Lowest level of a quantum-well structure with 200 meV barriers

In this cross-section the outer rectangles reach to infinity. The inner columns are 8, 8 and 8 nm wide, and the inner rows, from the top, 5 and 4 nm high.

  1    2   [3]   4    5
  6   [7]  [8]  [9] [10]
 11  [12] [13] [14]  15
 16   17  [18]  19   20

Brackets mark the well material, with V = 0 and effective mass m = 0.1. Elsewhere V = 200 meV and m = 0.1. Bound the lowest level E of −∇·c∇ + V in the plane, where c = (38.1/m) meV·nm², and its binding energy below the continuum of the quantum wells. Then bound the probabilities of some well-occupied rectangles.

Bounds, including those on the binding energy and probabilities, are rounded outwards (lower ones down, upper ones up). Gaps, binding energies and the probabilities' ranges come from the printed bounds.

In meV and nm, c = 381.0 throughout. Motion along any one column or row costs at least that line's one-dimensional lowest level ε.

line | well widths | ε ≥
column 1, 6, 11, 16 | no well | 200
column 2, 7, 12, 17 | 9 nm | 26.8
column 3, 8, 13, 18 | unbounded | 0
column 4, 9, 14, 19 | 9 nm | 26.8
column 5, 10, 15, 20 | 5 nm | 59.9
row 1, 2, 3, 4, 5 | 8 nm | 32
row 6, 7, 8, 9, 10 | unbounded | 0
row 11, 12, 13, 14, 15 | 24 nm | 5.2
row 16, 17, 18, 19, 20 | 8 nm | 32

The outermost lines put the continuum's edge between 32.0016 and 32.0017. With ε as the potential along the other axis, and c throughout, the adiabatic bound is E ≥ 14.3 by columns and 15.4 by rows. Hard walls around a 24×9 nm rectangle give E ≤ 381.0×73π²/5184 ≤ 53.0, too high to show binding.

Hersch's method gives each shared border its own number p, and adds p∫ψ² over that border to the energy on one side and −p∫ψ² on the other, which changes nothing in total. Each rectangle then separates into intervals with these Robin coefficients at their ends (c∂ψ/∂n + pψ = 0), and E is at least the lowest rectangle's level. The table gives each interval's two coefficients and its ground state, with rounded constants and coordinates measured within the rectangle, and adds up the exact levels, each rounded down.

rectangle | x ends: ground state | y ends: ground state | level ≥
1 | (open, −60): exp(0.157x) | (−255, open): exp(−0.669y) | 200 − 9.5 − 170.7 = 19.8
2 | (60, −195): cosh(0.512x + 0.32) | (−175, open): exp(−0.459y) | 200 − 99.9 − 80.4 = 19.7
3 | (195, 190): sin(0.270x + 0.49) | (−55, open): exp(−0.144y) | 27.7 − 8.0 = 19.7
4 | (−190, 10): cosh(0.499(8−x) + 0.053) | (−180, open): exp(−0.472y) | 200 − 94.9 − 85.1 = 20.0
5 | (−10, open): exp(−0.0262x) | (−260, open): exp(−0.682y) | 200 − 0.3 − 177.5 = 22.2
6 | (open, −280): exp(0.735x) | (15, 255): sin(0.267(5−y) + 0.38) | 200 − 205.8 + 27.2 = 21.4
7 | (280, −50): sinh(0.0906x + 0.12) | (15, 175): sin(0.247(5−y) + 0.49) | −3.2 + 23.2 = 20.0
8 | (50, 40): cos(0.159x − 0.69) | (5, 55): cos(0.162y − 0.081) | 9.6 + 9.9 = 19.5
9 | (−40, 110): sinh(0.0705(8−x) + 0.25) | (10, 180): sin(0.241(5−y) + 0.47) | −1.9 + 22.1 = 20.2
10 | (−110, open): exp(−0.289x) | (145, 260): sin(0.373(5−y) + 0.50) | −31.8 + 53.0 = 21.2
11 | (open, −280): exp(0.735x) | (250, −15): sin(0.261y + 0.38) | 200 − 205.8 + 25.8 = 20.0
12 | (280, −45): sinh(0.0609x + 0.083) | (180, −15): sin(0.236y + 0.46) | −1.5 + 21.1 = 19.6
13 | (45, 45): cos(0.159x − 0.64) | (55, −5): cos(0.162y − 0.73) | 9.6 + 9.9 = 19.5
14 | (−45, 220): sinh(0.0700(8−x) + 0.12) | (175, −10): sin(0.244y + 0.49) | −1.9 + 22.6 = 20.7
15 | (−220, open): exp(−0.577x) | (245, −145): sinh(0.370y + 0.66) | 200 − 127.1 − 52.2 = 20.7
16 | (open, −65): exp(0.171x) | (open, −250): exp(0.656y) | 200 − 11.1 − 164.1 = 24.8
17 | (65, −190): cosh(0.499x + 0.36) | (open, −180): exp(0.472y) | 200 − 94.9 − 85.1 = 20.0
18 | (190, 195): sin(0.270(8−x) + 0.49) | (open, −55): exp(0.144y) | 27.7 − 8.0 = 19.7
19 | (−195, 80): cosh(0.512(8−x) + 0.44) | (open, −175): exp(0.459y) | 200 − 99.9 − 80.4 = 19.7
20 | (−80, open): exp(−0.210x) | (open, −245): exp(0.643y) | 200 − 16.8 − 157.6 = 25.6

Hence E ≥ 19.5, set by rectangles 8 and 13. Subdividing tightens this. Each row below uses the optimal p on its grid for the lower bound, and Rayleigh–Ritz with piecewise biquadratic functions for the upper one. Those end in exponential tails.

parts per inner side | per open side | numbers p | lower | upper | gap/binding | time
1 | 1 | 31 | 19.88 | 22.55 | 24% | 8 ms
2 | 2 | 142 | 20.48 | 21.02 | 4.8% | 30 ms
4 | 4 | 604 | 20.72 | 20.86 | 1.3% | 70 ms
8 | 8 | 2488 | 20.815 | 20.850 | 0.31% | 0.3 s
16 | 17 | 10676 | 20.8402 | 20.8489 | 0.078% | 2.3 s

It binds by 11.1527 to 11.1615 meV (the table divides by the first), where the adiabatic bound allows 16.7 and the certificate 12.6.

Add a potential ±v where the ground state has probability P. As a trial state it gives E(±v) ≤ E ± vP, so with E ≤ 20.8489, Hersch's lower bounds on E(+v) and E(−v) confine P.

place | v | E(+v) ≥ | E(−v) ≥ | proved range of P | best trial state
8 | 2 | 21.3808 | 20.2301 | 26.5% to 31.0% | 28.8%
13 | 2 | 21.2452 | 20.3704 | 19.8% to 24.0% | 21.9%
3 | 2 | 21.0212 | 20.5833 | 8.6% to 13.3% | 10.9%
18 | 2 | 21.0207 | 20.5839 | 8.5% to 13.3% | 10.8%
the barrier | 5 | 20.9285 | 20.6992 | 1.5% to 3.0% | 2.3%